Ground-state phase diagram of the hard-core lattice gas on the trellis lattice

The infinite trellis lattice has sites (0,0), (0,1), repeated with periods (2,0) and (1,2), with metric R² = x² + 3y². Each site has an occupation n = 0 or 1, and H = Σ V nᵢnⱼ − Σ μ nᵢ, counting each pair once, with couplings labelled by symmetry class. No two particles may form a pair of class 1, 2 or 2′.

class | R² | example | pairs per site
1 | 3 | (0,0) to (0,1) | 1/2
2 | 4 | (1,−1) to (0,0) | 1
2′ | 4 | (0,0) to (2,0) | 1
4 | 12 | (3,−1) to (0,0) | 1
5 | 13 | (0,0) to (1,2) | 2

Bound the ground-state energy per site, E₀, for all real V₄, V₅ and μ.

With spatial averages θ = ⟨n⟩ and P = ⟨nᵢnⱼ⟩, the energy per site is E = −μθ + V₄P₄ + 2V₅P₅. An inequality that holds in every state of a small cluster can be averaged over all the cluster's symmetry images. That makes it a linear constraint on these moments in any configuration, periodic or not. Below, a, b, c, … are the values on a cluster's sites, in order, and brackets give the classes of their pairs.

On the pair a (3,−1), b (0,0) [in class 4], L₁ = ⟨a(1−b)⟩ = θ − P₄ ≥ 0.
On the triangle a (1,−2), b (0,0), c (2,0) [bc excluded; ab, ac in class 5], the integer N = b+c−a has ⟨N⟩ = θ and ⟨N²⟩ = 3θ − 4P₅, so N(N−1) ≥ 0 gives L₂ = θ − 2P₅ ≥ 0.
On the rhombus a (−1,−1), b (1,−1), c (0,0), d (2,0) [ab, ac, bc, bd, cd excluded; ad in 4], N = a+b+c+d has ⟨N⟩ = 4θ and ⟨N²⟩ = 4θ + 2P₄, so (N−1)(N−2) ≥ 0 gives L₃ = 1 − 4θ + P₄ ≥ 0.
On a (0,0), b (0,1), c (−1,2), d (1,2) [ab, bc, bd, cd excluded; ac, ad in 5], N = a+b+c+d has ⟨N⟩ = 4θ and ⟨N²⟩ = 4θ + 4P₅, so (N−1)(N−2) ≥ 0 gives L₄ = 1 − 4θ + 2P₅ ≥ 0.
On a (−1,−1), b (1,−1), c (0,0), d (2,0), e (0,1), f (2,1), g (−1,2), k (1,2), add these lines, whose means follow the arrows:
  a + g − (b + c + e + k) → −2θ
  −2(ad + fg) → −4P₄
  ae + be + bf + cg + ck + dk → 6P₅
  bk − ag → 0, in a further class 9, with R² = 27
Over 31 allowed states the least sum is −1, so L₅ = 1 − 2θ − 4P₄ + 6P₅ ≥ 0.

These, with the obvious P₄ ≥ 0 and P₅ ≥ 0, enclose a polytope with 6 vertices. As E is linear, its least value at a vertex bounds E₀ from below.

vertex | k with Lₖ = 0 | θ | P₄ | P₅ | E
I | 1, 2 | 0 | 0 | 0 | 0
II | 2, 3 | 1/4 | 0 | 1/8 | (V₅ − μ)/4
III | 1, 2, 3, 4, 5 | 1/3 | 1/3 | 1/6 | (V₄ + V₅ − μ)/3
IV | 4, 5 | 1/4 | 1/8 | 0 | (V₄ − 2μ)/8
V | 3, 4 | 1/4 | 0 | 0 | −μ/4
VI | 1, 5 | 1/6 | 1/6 | 0 | (V₄ − μ)/6

Periodic structures realize these:
I: the empty lattice.
II: particles only where 2x − y ≡ 0 mod 8 (4-site cell).
III: particles only where 2x − y ≡ 0, 1 mod 6 (6-site cell).
IV: particles only where 2x − 3y ≡ 0, 9 mod 16 (8-site cell).
V: particles only at (0,0), (2,1), with periods (4,0), (2,4) (8-site cell).
VI: particles only where x + 3y ≡ 0 mod 6 (12-site cell).

As all 6 are realized, the bound is always exact. A realized vertex is a ground state wherever no adjacent vertex (in brackets) is lower:
I: V₅ ≥ μ (II), V₄ + V₅ ≥ μ (III), μ ≤ 0 (V), V₄ ≥ μ (VI).
II: μ ≥ V₅ (I), 4V₄ + V₅ ≥ μ (III), V₅ ≤ 0 (V).
III: μ ≥ V₄ + V₅ (I), μ ≥ 4V₄ + V₅ (II), 2μ ≥ 5V₄ + 8V₅ (IV), μ ≥ 4V₄ + 4V₅ (V), μ ≥ V₄ + 2V₅ (VI).
IV: 5V₄ + 8V₅ ≥ 2μ (III), V₄ ≤ 0 (V), V₄ + 2μ ≥ 0 (VI).
V: μ ≥ 0 (I), V₅ ≥ 0 (II), 4V₄ + 4V₅ ≥ μ (III), V₄ ≥ 0 (IV).
VI: μ ≥ V₄ (I), V₄ + 2V₅ ≥ μ (III), V₄ + 2μ ≤ 0 (IV).

The last table starts from the box in which each moment has its own range, and admits the Lₖ by cluster size. It counts the region's vertices and those that a structure realizes. The searches whose results were kept took 0.2 s, with candidate clusters and inequalities already listed.

inequalities | vertices | realized | relative volume
none | 8 | 1 | 314
up to 2 sites | 6 | 1 | 157
up to 3 sites | 5 | 1 | 52.4
up to 4 sites | 5 | 4 | 1.09
up to 8 sites | 6 | 6 | 1.00